When does the tail 1/r⁶ + 4/r⁹ outside a hard core first bind in the d wave? Pointwise and averaged bounds

Take H = −∇² − g v(r) (ħ = 1, mass ½) in the continuum in three dimensions, with v(r) = 1/r⁶ + 4/r⁹ outside a hard core at r = 1, where the wavefunction vanishes. Bound states with ℓ = 2 appear at g = g₁, g₂, …. Write the radial function at zero energy as f/r³, and bound g₁ by iterating from f₀ = 1 − 1/r. Compare the start 1 − 1/r⁴, and the case of ℓ = 3.

Bounds are rounded outwards (lower ones down, upper ones up), and Temple's parameter ρ is rounded down. Errors and gaps come from the printed numbers.

Let h = Gf be the bounded solution of −h″ + 4h′/r = v f with h(1) = 0. G has a positive kernel and eigenvalues 1/gⱼ, so g₁ lies between the extremes of f/Gf for any positive f (Collatz–Wielandt). Put fₙ₊₁ = Gfₙ.

v f₀ = 1/r⁶ − 1/r⁷ + 4/r⁹ − 4/r¹⁰
f₁ = 1387/81900 − 1/(36r⁴) + 1/(50r⁵) − 1/(21r⁷) + 1/(26r⁸)
f₀/f₁ has an interior minimum just above 22.9 at r ≈ 1.2, and has its maximum 1/(1387/81900) = 81900/1387 ≈ 59.048 at r = ∞. Then f₂, f₃ and f₄ are found in the same way, but not written out.

G is symmetric, so aᵢ₊ⱼ = ∫₁^∞ v fᵢ fⱼ dr/r⁴ depends only on i + j, and each aₖ/aₖ₊₁ is a Rayleigh quotient above g₁.
a₀ = 1/9 − 1/5 + 1/11 + 1/3 − 8/13 + 2/7 = 256/45045 ≈ 0.005683206
a₁ ≈ 0.00023363061, a₀/a₁ ≈ 24.32560
a₂ ≈ 9.6563539×10⁻⁶, a₁/a₂ ≈ 24.19450
a₃ ≈ 3.9955907×10⁻⁷, a₂/a₃ ≈ 24.16753
a₄ ≈ 1.6537306×10⁻⁸, a₃/a₄ ≈ 24.16107

Temple's inequality needs a number ρ ≤ g₂. Here Tr G = ∫₁^∞ r v (1 − 1/r⁵) dr/5 = 19/252 ≈ 0.075397, so g₁ ≤ a₁/a₂ ≤ 24.2 gives g₂ ≥ 1/(19/252 − 1/24.2) ≥ 29.3. Likewise Tr G² = 5899/3081078 ≈ 0.0019146 gives g₂ ≥ 69.4. With ρ = 69.4, g₁ ≥ (ρaₖ₊₁ − aₖ)/(ρaₖ₊₂ − aₖ₊₁) if the numerator is positive, and k = 0 gives about 0.0105308/0.000436520. The row for fₙ gives the extremes of fₙ₋₁/fₙ, and then Temple's lower and Rayleigh's upper bound from the unrounded moments up to a₂ₙ, each pair with its relative gap.

iterate | least ratio | greatest | gap/g₁ | Temple | Rayleigh | gap/g₁
f₁ | 22.9 | 59.1 | 150% | 24.124 | 24.195 | 0.29%
f₂ | 23.83 | 26.3 | 10% | 24.1576 | 24.1611 | 0.014%
f₃ | 24.02 | 24.55 | 2.2% | 24.158661 | 24.15892 | 0.0011%
f₄ | 24.111 | 24.252 | 0.58% | 24.1587196 | 24.158741 | 0.000089%

A validated node count gives 24.1587244 < g₁ < 24.1587245, and g₂ ≈ 82.82. Measured from the middle of that interval, the last step divided the least ratio's error by 2.9 and Rayleigh's by 12.

Starting instead from f₀ = 1 − 1/r⁴:
v f₀ = 1/r⁶ + 4/r⁹ − 1/r¹⁰ − 4/r¹³
f₁ = 3103/72072 − 1/(36r⁴) − 1/(21r⁷) + 1/(104r⁸) + 1/(44r¹¹)
f₀/f₁ has an interior minimum just above 22.6 at r ≈ 1.5, and has its maximum, from the slopes, 4/(55/468) = 1872/55 ≈ 34.036 at r = 1. Then f₂ is found in the same way, but not written out.
a₀ = 1/9 + 1/3 − 2/13 − 1/2 + 1/17 + 1/5 = 983/19890 ≈ 0.04942182
a₁ ≈ 0.0020326113, a₀/a₁ ≈ 24.31445
a₂ ≈ 0.000083999469, a₁/a₂ ≈ 24.19791
So a₁/a₂ gives g₁ ≤ 24.198, an error of 0.16% instead of 0.15%, and f₁/f₂ lies between 23.50 and 25.4, a gap of 7.9% instead of 10%.

For ℓ = 3, the radial function is f/r⁴, −h″ + 6h′/r = v f with h(1) = 0, and aᵢ₊ⱼ = ∫₁^∞ v fᵢ fⱼ dr/r⁶. From f₀ = 1 − 1/r:
v f₀ = 1/r⁶ − 1/r⁷ + 4/r⁹ − 4/r¹⁰
f₁ = 73/5390 − 1/(44r⁴) + 1/(60r⁵) − 2/(49r⁷) + 1/(30r⁸)
f₀/f₁ has an interior minimum just above 29.5 at r ≈ 1.2, and has its maximum 1/(73/5390) = 5390/73 ≈ 73.836 at r = ∞. Then f₂ is found in the same way, but not written out.
a₀ = 1/11 − 1/6 + 1/13 + 2/7 − 8/15 + 1/4 = 71/20020 ≈ 0.003546454
a₁ ≈ 0.00011526624, a₀/a₁ ≈ 30.76750
a₂ ≈ 3.7566580×10⁻⁶, a₁/a₂ ≈ 30.68319
a₃ ≈ 1.2249221×10⁻⁷, a₂/a₃ ≈ 30.66855
a₄ ≈ 3.9944404×10⁻⁹, a₃/a₄ ≈ 30.66567
Tr G² = 63683/52293780 ≈ 0.0012178 and g₁ ≤ a₁/a₂ ≤ 30.69 allow ρ = 80. Temple's quotient at f₂ is about (6.0427186×10⁻⁶)/(1.9706303×10⁻⁷), so the moments give 30.66388 ≤ g₁ ≤ 30.66568, while f₁/f₂ lies between 30.44 and 33.2. These gaps are 0.0059% and 9.0% of the node count's g₁ ≈ 30.665.